Two strictly correlated electrons in a super-Gaussian dot with a dome-shaped core

In the continuous plane, two electrons have a density ρ that is the sum of a part ∝ √(1 − r²/4) for r < 2, holding 0.5, and a part ∝ exp(−r³/27), holding 1.5. Pairs at distance d repel with w = 1/d. V is the least mean repulsion of any plan, a joint distribution of the two positions with density ρ.

Bounds on the repulsion are rounded outwards (lower ones down, upper ones up). Gaps come from the printed numbers.

The distance is at most r₁ + r₂, with equality on opposite sides of the centre. Its mean is therefore at most ∫rρ ≈ 0.5·1.178 + 1.5·2.215 ≈ 3.912, and as w is falling and convex, V ≥ w(∫rρ) ≥ 0.255. Placing the second electron at −r₁ gives V ≤ ∫ρ/(4r) ≤ 0.395. Convexity also makes it best to match small radii with large ones, since swapping partners brings two distances closer together whenever one pair has both larger radii. With N(r) the mean number within r, the optimal plan has N(r₁) = t and N(r₂) = 2 − t, for t uniform in (0, 1). The two radii meet at r = 1.79.

To bound its energy, cut t into K equal slices. Since w is convex, a pair's mean repulsion in a slice is at least w at its mean distance (Jensen), and at most the chord of w there, drawn across all distances that the positions' ranges allow (w at the least, if they are unbounded). For K = 5, with the chords from unrounded radii:
t | inner radius | outer radius | mean distance | repulsion ≥ | ≤
0 to 0.2 | 0 to 0.741 | 3.39 to ∞ | 0.4917 + 3.928 | 0.2262 | 0.2951
0.2 to 0.4 | 0.741 to 1.06 | 2.85 to 3.39 | 0.9091 + 3.103 | 0.2492 | 0.2521
0.4 to 0.6 | 1.06 to 1.32 | 2.44 to 2.85 | 1.1944 + 2.6431 | 0.2605 | 0.2626
0.6 to 0.8 | 1.32 to 1.56 | 2.08 to 2.44 | 1.4402 + 2.2585 | 0.2703 | 0.2722
0.8 to 1 | 1.56 to 1.79 | 1.79 to 2.08 | 1.673 + 1.921 | 0.2782 | 0.2798

Averaging over the slices, with the last upper bound standing for V in gap/V:
K | V ≥ | V ≤ | gap/V | time
1 | 0.255 | 0.559 | 118% | <0.01 s
2 | 0.256 | 0.331 | 29% | <0.01 s
5 | 0.25688 | 0.27236 | 6.0% | 0.01 s
20 | 0.25710 | 0.25891 | 0.70% | 0.04 s
100 | 0.257139 | 0.257322 | 0.071% | 0.2 s
500 | 0.2571435 | 0.2571657 | 0.0086% | 0.8 s

The dual certificate is the Kantorovich potential u, with u′(r) = w′(r + f), where f is the partner's radius, and u(∞) = 0. Then u(r₁) + u(r₂) − w(d) is greatest on the plan, where it equals 0.494, so V = ∫ρu − 0.494. Uncertified values:
r | N(r) | f | w(r + f) | u(r) | u(f)
0.16 | 0.010 | 4.85 | 0.200 | 0.489 | 0.205
0.37 | 0.051 | 4.16 | 0.221 | 0.480 | 0.236
0.64 | 0.150 | 3.575 | 0.237 | 0.465 | 0.266
0.91 | 0.298 | 3.10 | 0.249 | 0.449 | 0.294
1.1 | 0.428 | 2.79 | 0.257 | 0.437 | 0.314
1.3 | 0.583 | 2.48 | 0.265 | 0.424 | 0.336
1.5 | 0.751 | 2.165 | 0.273 | 0.409 | 0.358
1.7 | 0.924 | 1.88 | 0.279 | 0.394 | 0.380
1.9 | 1.089 | 1.69 | 0.279 | 0.378 | 0.395
2.3 | 1.323 | 1.414 | 0.269 | 0.348 | 0.416
2.9 | 1.621 | 1.03 | 0.254 | 0.307 | 0.442
3.6 | 1.856 | 0.627 | 0.237 | 0.265 | 0.466